Temple and Schur bounds for Mn₂Cr as a triangle

Sites 1, 2 are Mn²⁺ (s = 5/2); site 3 is Cr³⁺ (s = 3/2). H = Σ J Sᵢ·Sⱼ over 3 bonds (model values, cm⁻¹):
J = 8 on 2–3
J = 7 on 1–3
J = 4 on 1–2
Bound E(S), the lowest energy of total spin S, and find the ground state's spin.

Bounds are rounded outwards (lower ones down, upper ones up), and the terms of Schur's sum are rounded up. Errors and differences come from the printed numbers.

With S(…) summing spins, H is H₀ = 4 S₁·S₂ + 7 S(1,2)·S₃ plus V = S₂·S₃. If S(1,2) has spin a, H₀ has Kambe's levels ε = −1.5 a(a+1) + 3.5 S(S+1) − 48.125. Also S₂·S₃ ≥ −(3/2)×(5/2 + 1) = −5.25.

By Weyl, a sector's nth level is at least its nth ε − 5.25; ρ is this bound for n = 2. Its first Kambe state has ⟨H⟩ = η ≥ E, where each bond of V adds J × projection factors × the dot product of the groups it joins. V's squared elements w to other states follow from 6j symbols, and only nonzero ones are listed. Temple gives E ≥ η − Σw/(ρ − η) if η < ρ. The Schur complement gives E ≥ L if L < ρ and Σ w/(ε − 5.25 − L) ≤ η − L.

S = 3/2, 4 multiplets: a = 3 at ε = −53, 2 at −44, 1 at −38, 0 at −35.
  η = −53 + 1×(1/2)×(−6) = −56, and ρ = −49.25.
  To a = 2 at −44: w = 243/80 = 3.0375
  Temple: E ≥ −56 − 3.0375/6.75 ≥ −56.450.
  Schur: L = −56.424 works, as 3.0375/7.174 ≤ 0.4235 ≤ 0.424.

S = 1/2, 2 multiplets: a = 2 at ε = −54.5, 1 at −48.5.
  η = −54.5 + 1×(1/2)×(−9/2) = −56.75, and ρ = −53.75.
  To a = 1 at −48.5: w = 2
  Temple: E ≥ −56.75 − 2/3 ≥ −57.417.
  Schur: L = −57.312 works, as 2/3.562 ≤ 0.5615 ≤ 0.562.

Diagonalization certifies −56.29148 ≤ E(3/2) ≤ −56.29147. Errors from that upper end, relative to η − E ≈ −56 + 56.29147 = 0.29147, with Schur and Ritz keeping the lowest Kambe states exactly:
  Weyl: ≥ −58.25 (672%)
  Temple: ≥ −56.450 (54%)
  1 state: ≥ −56.424 (45%), ≤ −56 (100%)
  2 states: ≥ −56.2948 (1.1%), ≤ −56.2817 (3.4%)
  3 states: ≥ −56.29158 (0.038%), ≤ −56.29118 (0.099%)
Second-order perturbation theory, −56 − 3.0375/9 ≈ −56.338, is too low by 16% of η − E.

For other spins Weyl gives E(5/2) ≥ −52.75 from a = 4, E(7/2) ≥ −43.25 from a = 5, E(9/2) ≥ −11.75 from a = 5, and no less for the rest. So S = 1/2 is lowest, by between −56.29148 + 56.75 = 0.45852 and −56.29147 + 57.312 = 1.02053 cm⁻¹.